Ising model on the close-packed bilayer, with J₁, J₁′, J₃, J₃′, J₄ and h

The infinite close-packed bilayer consists of the integer points (x, y, z) with z = 0 or 1 and x − y ≡ z mod 3, with metric R² = x² + xy + y² + 2z². Each site has a spin σ = ±1, and H = Σ J σᵢσⱼ − Σ h σᵢ, counting each pair once, with couplings labelled by symmetry class.

class | R² | example | pairs per site
1 | 3 | (0,0,0) to (1,1,0), Δz = 0 | 3
1′ | 3 | (0,0,0) to (1,0,1), Δz = ±1 | 3/2
3 | 9 | (0,0,0) to (3,0,0), Δz = 0 | 3
3′ | 9 | (0,0,0) to (2,1,1), Δz = ±1 | 3
4 | 12 | (0,0,0) to (2,2,0) | 3

Bound the ground-state energy per site, E₀, for (J₁, J₁′, J₃, J₃′, J₄, h) = (5, 2, 3, 1, −2, 28), (8, 4, 1, −1, 2, 2), (3, −1, 3, 1, 3, 39), (12, 8, 9, 9, 13, 7), (8, −6, 2, 2, 3, 59) and (5, −4, 3, 2, 1, 52).

With spatial averages M = ⟨σ⟩ and C = ⟨σᵢσⱼ⟩, the energy per site is E = 3J₁C₁ + (3/2)J₁′C₁′ + 3J₃C₃ + 3J₃′C₃′ + 3J₄C₄ − hM. An inequality that holds in every state of a small cluster can be averaged over all the cluster's symmetry images. That makes it a linear constraint on these moments in any configuration, periodic or not. Below, a, b, c, … are the values on a cluster's sites, in order, and brackets give the classes of their pairs. Each step adds a constraint that the last optimum violates, and minimizes E again. The steps were picked from a wider search, with the final certificate known.

For (5, 2, 3, 1, −2, 28), E = −28M + 15C₁ + 3C₁′ + 9C₃ + 3C₃′ − 6C₄. Term by term, E ≥ −64 at the moments (M, C₁, C₁′, C₃, C₃′, C₄) = (1, −1, −1, −1, −1, 1).
On the pair a (0,0,0), b (1,1,0) [in class 1], L₁ = ⟨(1−a)(1−b)⟩ = 1 − 2M + C₁ ≥ 0. It was −2 at the last optimum; now linear programming gives E ≥ −36 at (0, −1, −1, −1, −1, 1).
On the equilateral triangle a (0,0,0), b (3,0,0), c (0,3,0) [all pairs in class 3], ⟨(a+b+c)²⟩ = 3 + 6C₃ ≥ 1, as the sum is odd, so L₂ = 1 + 3C₃ ≥ 0. It was −2; now E ≥ −30 at (0, −1, −1, −1/3, −1, 1).
On (0,0,0), (−1,2,0), (2,1,1) [ab in class 1; ac, bc in 3′], (a+b+c)² ≥ 1 gives L₃ = 1 + C₁ + 2C₃′ ≥ 0. It was −2; now E ≥ −28 at (1, 1, −1, −1/3, −1, 1).
On (0,0,0), (1,0,1) [in class 1′], L₄ = ⟨(1−a)(1−b)⟩ = 1 − 2M + C₁′ ≥ 0. It was −2; now E ≥ −27 at (0, −1, −1, −1/3, 0, 1).
On (0,0,0), (3,0,0), (2,2,0) [bc in 1; ab in 3; ac in 4], (b+c−a)² ≥ 1 gives L₅ = 1 + C₁ − C₃ − C₄ ≥ 0. It was −2/3; now E ≥ −76/3 at (1/3, −1/3, −1/3, −1/3, −1/3, 1).
On the centred triangle a (0,0,0), b (3,0,0), c (1,1,0), d (0,3,0) [ac, bc, cd in 1; ab, ad, bd in 3], ⟨(a+b+c+d−1)²⟩ = 5 − 8M + 6C₁ + 6C₃ ≥ 1, so L₆ = 2 − 4M + 3C₁ + 3C₃ ≥ 0. It was −4/3; now E ≥ −22 at (1, 1, 1, −1/3, −1, 1).
On (0,0,0), (2,1,1) [in class 3′], L₇ = ⟨(1−a)(1−b)⟩ = 1 − 2M + C₃′ ≥ 0. It was −2; now E ≥ −20 at (1/2, 0, 0, 0, 0, 1).
The certificate is E + 20 = 3L₄ + 3L₅ + 4L₆ + 3L₇ + 3(1 − C₄), in which no term is negative. From above, a search of periodic cells suggests σ = −1 only at (0,0,0), (0,2,1), with periods (2,2,0), (−2,4,0) (8-site cell). Per cell 12 of 24, 6 of 12, 12 of 24, 12 of 24 and 0 of 24 pairs are antiparallel, which matches the optimum, so E₀ = −20.
Relative to the ordering energy (a uniformly random configuration’s energy minus this one’s), 20, the gap went 220%, 80%, 50%, 40%, 35%, 27%, 10%, 0, and dropping one constraint reopens it to 15% (L₄), 6.7% (L₅), 27% (L₆) or 10% (L₇). For general couplings the multipliers are (3h − 6J₁ − 9J₁′ − 6J₃ − 18J₃′)/4 on L₁, 3J₁′/2 on L₄, (18J₁ + 9J₁′ − 6J₃ + 18J₃′ − 3h)/8 on L₅, (6J₁ + 3J₁′ + 6J₃ + 6J₃′ − h)/8 on L₆, 3J₃′ on L₇ and (6J₃ + 3h − 18J₁ − 9J₁′ − 18J₃′ − 24J₄)/8 on (1 − C₄). Varying h alone, the proof holds for 28 ≤ h ≤ 36.

For (8, 4, 1, −1, 2, 2), E = −2M + 24C₁ + 6C₁′ + 3C₃ − 3C₃′ + 6C₄. With L₁ to L₇, E ≥ −39 at (−1/2, −1, −1, −1/3, 1, −1).
On (0,0,0), (1,1,0), (−1,2,0) [all pairs in class 1], (a+b+c)² ≥ 1 gives L₈ = 1 + 3C₁ ≥ 0. It was −2; now E ≥ −24 at (0, −1/3, −1, −1/3, 1, −1).
On (0,0,0), (1,1,0), (1,0,1) [ab in 1; ac, bc in 1′], (a+b+c)² ≥ 1 gives L₉ = 1 + C₁ + 2C₁′ ≥ 0. It was −4/3; now E ≥ −20 at (0, −1/3, −1/3, −1/3, 1, −1).
On (0,0,0), (2,2,0), (−2,4,0) [all pairs in class 4], (a+b+c)² ≥ 1 gives L₁₀ = 1 + 3C₄ ≥ 0. It was −2; now E ≥ −16 at (0, −1/3, −1/3, −1/3, 1, −1/3).
On the sites of L₃, (a+b−c)² ≥ 1 gives L₁₁ = 1 + C₁ − 2C₃′ ≥ 0. It was −4/3; now E ≥ −14 at (0, −1/3, −1/3, −1/3, 1/3, −1/3).
On a (1,−2,0), b (0,0,0), c (3,0,0), d (1,1,0), e (−1,2,0) [ab, bd, be, cd, de in 1; ad, bc in 3; ac, ae, ce in 4], ⟨(a+b+c+d+e)²⟩ = 5 + 10C₁ + 4C₃ + 6C₄ ≥ 1, so L₁₂ = 2 + 5C₁ + 2C₃ + 3C₄ ≥ 0. It was −4/3; now E ≥ −38/3 at (1/3, −1/3, −1/3, 1/3, 1/3, −1/3).
On the rhombus a (2,−1,0), b (0,0,0), c (3,0,0), d (1,1,0) [ab, ac, ad, bd, cd in 1; bc in 3], ⟨(a+b+c+d−1)²⟩ = 5 − 8M + 10C₁ + 2C₃ ≥ 1, so L₁₃ = 2 − 4M + 5C₁ + C₃ ≥ 0. It was −2/3; now E ≥ −37/3 at (1/6, −1/3, −1/3, 1/3, 1/3, −1/3).
On the tetrahedron a (0,0,0), b (0,3,0), c (1,0,1), d (−1,1,1) [cd in 1; ac, ad in 1′; ab in 3; bc, bd in 3′], ⟨(a−b+c+d−1)²⟩ = 5 − 4M + 2C₁ + 4C₁′ − 2C₃ − 4C₃′ ≥ 1, so L₁₄ = 2 − 2M + C₁ + 2C₁′ − C₃ − 2C₃′ ≥ 0. It was −1/3; now E ≥ −12 at (1/9, −1/3, −1/3, 1/9, 1/3, −5/27).
The certificate is E + 12 = (7/2)L₈ + 2L₉ + (1/2)L₁₁ + 2L₁₂ + L₁₄. Take σ = −1 only where y + 2z ≡ 0, 1 mod 4 (8-site cell). Per cell 16 of 24, 8 of 12, 8 of 24, 8 of 24 and 16 of 24 pairs are antiparallel, and the moments are (0, −1/3, −1/3, 1/3, 1/3, −1/3), so E₀ = −12.
Relative to the ordering energy, 12, the gap went 225%, 100%, 67%, 33%, 17%, 5.6%, 2.8%, 0, and dropping one constraint reopens it to 19% (L₈), 22% (L₉), 5.6% (L₁₁), 17% (L₁₂) or 2.8% (L₁₄). The simpler choice of σ = −1 only where y ≡ 0 mod 3 (6-site cell) has moments (1/3, −1/3, 1/9, 1, 1/9, −1/3), so the certificate's nonzero terms are L₉ = 8/9, L₁₁ = 4/9 and L₁₂ = 4/3, and it lies 2·(8/9) + (1/2)·(4/9) + 2·(4/3) = 14/3 above the lower bound.

For (3, −1, 3, 1, 3, 39), E = −39M + 9C₁ − (3/2)C₁′ + 9C₃ + 3C₃′ + 9C₄. With L₁ to L₁₄, E ≥ −69/2 at (1, 1, 1, −1/3, 1, −1/3).
On (0,0,0), (2,2,0) [in class 4], L₁₅ = ⟨(1−a)(1−b)⟩ = 1 − 2M + C₄ ≥ 0. It was −4/3; now E ≥ −45/2 at (1, 1, 1, −1/3, 1, 1).
On the regular hexagon a (2,−1,0), b (0,0,0), c (3,0,0), d (−1,2,0), e (2,2,0), f (0,3,0) [ab, ac, bd, ce, df, ef in 1; ad, ae, bc, bf, cf, de in 3; af, be, cd in 4], ⟨(a+b+c+d+e+f−3)²⟩ = 15 − 36M + 12C₁ + 12C₃ + 6C₄ ≥ 1, so L₁₆ = 7 − 18M + 6C₁ + 6C₃ + 3C₄ ≥ 0. It was −4; now E ≥ −37/2 at (1/3, −1/6, 1, 1/6, −1/3, −1/3).
On the sites of L₉, (a+b−c)² ≥ 1 gives L₁₇ = 1 + C₁ − 2C₁′ ≥ 0. It was −7/6; now E ≥ −18 at (1/3, 1/3, 2/3, −1/3, −1/3, −1/3).
On the tetrahedron a (0,0,0), b (−2,1,0), c (0,3,0), d (1,0,1) [ab in 1; ad in 1′; ac in 3; bd, cd in 3′; bc in 4], ⟨(b+c+d−a−1)²⟩ = 5 − 4M − 2C₁ − 2C₁′ − 2C₃ + 4C₃′ + 2C₄ ≥ 1, so L₁₈ = 2 − 2M − C₁ − C₁′ − C₃ + 2C₃′ + C₄ ≥ 0. It was −1/3; now E ≥ −35/2 at (2/3, 1, 1, −1/3, 1/3, 1/3).
The certificate is E + 35/2 = (9/4)L₁₅ + (7/4)L₁₆ + (3/2)L₁₈. Take σ = −1 only at (2,−1,0), (0,0,0), (1,4,0), (0,−1,1), (1,0,1), (2,4,1), with periods (6,0,0), (0,6,0) (24-site cell). Per cell 24 of 72, 6 of 36, 36 of 72, 36 of 72 and 36 of 72 pairs are antiparallel, and the moments are (1/2, 1/3, 2/3, 0, 0, 0), so E₀ = −35/2.
Relative to the ordering energy, 35/2, the gap went 97%, 29%, 5.7%, 2.9%, 0, and dropping one constraint reopens it to 12% (L₁₅), 29% (L₁₆) or 2.9% (L₁₈). The simpler choice of σ = −1 only where 4x − y ≡ 0, 1, 4, 9 mod 24 (16-site cell) has moments (1/2, 1/6, 1/2, 1/6, 0, 0), so the certificate's nonzero term is L₁₈ = 1/6, and it lies (3/2)·(1/6) = 1/4 above the lower bound.

For (12, 8, 9, 9, 13, 7), E = −7M + 36C₁ + 12C₁′ + 27C₃ + 27C₃′ + 39C₄. With L₁ to L₁₈, E ≥ −44 at (1/5, −1/15, −7/15, −1/3, −7/15, −1/3).
On (−2,1,0), (0,3,0), (1,0,1) [ac, bc in 3′; ab in 4], (a+b+c)² ≥ 1 gives L₁₉ = 1 + 2C₃′ + C₄ ≥ 0. It was −4/15; now E ≥ −202/5 at (1/5, −1/15, −7/15, −1/3, −1/3, −1/3).
On a (2,−1,0), b (−2,1,0), c (0,3,0), d (1,0,1), e (0,2,1) [de in 1; ad, ce in 1′; ae, bd, be, cd in 3′; ab, ac, bc in 4], ⟨(a+b+c+d+e)²⟩ = 5 + 2C₁ + 4C₁′ + 8C₃′ + 6C₄ ≥ 1, so L₂₀ = 2 + C₁ + 2C₁′ + 4C₃′ + 3C₄ ≥ 0. It was −4/3; now E ≥ −162/5 at (1/5, −1/15, 1/5, −1/3, −1/3, −1/3).
On the sites of L₁₆, ⟨(a+b+c+d+e+f−1)²⟩ = 7 − 12M + 12C₁ + 12C₃ + 6C₄ ≥ 1, so L₂₁ = 1 − 2M + 2C₁ + 2C₃ + C₄ ≥ 0. It was −8/15; now E ≥ −458/15 at (−1/15, −1/15, 1/5, −1/3, −1/3, −1/3).
On the centred hexagon a (2,−1,0), b (0,0,0), c (3,0,0), d (1,1,0), e (−1,2,0), f (2,2,0), g (0,3,0) [ab, ac, ad, bd, be, cd, cf, de, df, dg, eg, fg in 1; ae, af, bc, bg, cg, ef in 3; ag, bf, ce in 4], ⟨(a+b+c+d+e+f+g)²⟩ = 7 + 24C₁ + 12C₃ + 6C₄ ≥ 1, so L₂₂ = 1 + 4C₁ + 2C₃ + C₄ ≥ 0. It was −4/15; now E ≥ −29 at (0, 0, 1/6, −1/3, −1/3, −1/3).
The certificate is E + 29 = (17/6)L₂ + (41/12)L₁₀ + (3/2)L₁₉ + 6L₂₀ + (7/2)L₂₁ + (23/4)L₂₂. Take σ = −1 only where 4x + y + z ≡ 0, 1, 2, 3 mod 8 (16-site cell). Per cell 24 of 48, 10 of 24, 32 of 48, 32 of 48 and 32 of 48 pairs are antiparallel, which matches the optimum, so E₀ = −29.
Relative to the ordering energy, 29, the gap went 52%, 39%, 12%, 5.3%, 0, and dropping one constraint reopens it to 20% (L₂), 10% (L₁₀), 1.7% (L₁₉), 28% (L₂₀), 5.4% (L₂₁) or 5.3% (L₂₂). As M = (1/6)L₂ + (1/12)L₁₀ − (1/2)L₂₁ + (1/4)L₂₂, any configuration within ε of E₀ has −(1/7)ε ≤ M ≤ (1/17)ε.

For (8, −6, 2, 2, 3, 59), E = −59M + 24C₁ − 9C₁′ + 6C₃ + 6C₃′ + 9C₄. With L₁ to L₂₂, E ≥ −293/9 at (4/9, −1/9, 4/9, 1/3, −1/9, −1/9).
On the regular tetrahedron a (2,−1,0), b (0,0,0), c (1,1,0), d (1,0,1) [ab, ac, bc in 1; ad, bd, cd in 1′], ⟨(a+b+c−d−1)²⟩ = 5 − 4M + 6C₁ − 6C₁′ ≥ 1, so L₂₃ = 2 − 2M + 3C₁ − 3C₁′ ≥ 0. It was −5/9; now E ≥ −278/9 at (4/9, −1/9, 7/27, 1/3, −1/9, −1/9).
On the sites of L₂₂, ⟨(a+b+c+d+e+f+g−4)²⟩ = 23 − 56M + 24C₁ + 12C₃ + 6C₄ ≥ 1, so L₂₄ = 11 − 28M + 12C₁ + 6C₃ + 3C₄ ≥ 0. It was −10/9; now E ≥ −509/17 at (7/17, −3/17, 11/51, 9/17, −3/17, −3/17).
On the sites of L₁₄, ⟨(b+c+d−a−1)²⟩ = 5 − 4M + 2C₁ − 4C₁′ − 2C₃ + 4C₃′ ≥ 1, so L₂₅ = 2 − 2M + C₁ − 2C₁′ − C₃ + 2C₃′ ≥ 0. It was −16/51; now E ≥ −29 at (3/5, 1/5, 7/15, 7/15, 1/5, 1/5).
The certificate is E + 29 = (9/2)L₁₅ + L₂₃ + (3/2)L₂₄ + 3L₂₅. Take σ = −1 only where x + y ≡ 0 mod 5 (10-site cell). Per cell 12 of 30, 4 of 15, 8 of 30, 12 of 30 and 12 of 30 pairs are antiparallel, which matches the optimum, so E₀ = −29.
Relative to the ordering energy, 29, the gap went 12%, 6.5%, 3.2%, 0, and dropping one constraint reopens it to 5.7% (L₁₅), 2.0% (L₂₃), 5.7% (L₂₄) or 3.2% (L₂₅). The simpler choice of σ = −1 only where y + z ≡ 0 mod 4 (8-site cell) has moments (1/2, 0, 1/3, 1/3, 1/3, 1/3), so the certificate's nonzero terms are L₁₅ = 1/3 and L₂₅ = 2/3, and it lies (9/2)·(1/3) + 3·(2/3) = 7/2 above the lower bound.

For (5, −4, 3, 2, 1, 52), E = −52M + 15C₁ − 6C₁′ + 9C₃ + 6C₃′ + 3C₄. With L₁ to L₂₅, E ≥ −31 at (1, 1, 1, 1/3, 1, 1).
On (0,0,0), (3,0,0) [in class 3], L₂₆ = ⟨(1−a)(1−b)⟩ = 1 − 2M + C₃ ≥ 0. It was −2/3; now E ≥ −187/7 at (5/7, 3/7, 13/21, 3/7, 3/7, 3/7).
The certificate is E + 187/7 = (27/7)L₁ + 6L₇ + (12/7)L₁₅ + 2L₂₃ + (3/7)L₂₄ + (45/7)L₂₆. Take σ = −1 only where 3x + y + 2z ≡ 0 mod 7 (14-site cell). Per cell 12 of 42, 4 of 21, 12 of 42, 12 of 42 and 12 of 42 pairs are antiparallel, which matches the optimum, so E₀ = −187/7.
Relative to the ordering energy, 187/7, the gap went 16%, 0, and dropping one constraint reopens it to 1.8% (L₁), 2.1% (L₇), 1.9% (L₁₅), 2.1% (L₂₃), 1.1% (L₂₄) or 16% (L₂₆). As C₁ = 3/7 − (5/7)L₁ − (3/7)L₁₅ + (1/7)L₂₄ − (6/7)L₂₆, any configuration within ε of E₀ has 3/7 − (1/4)ε ≤ C₁ ≤ 3/7 + (1/3)ε.

The searches whose results were kept took 1 s.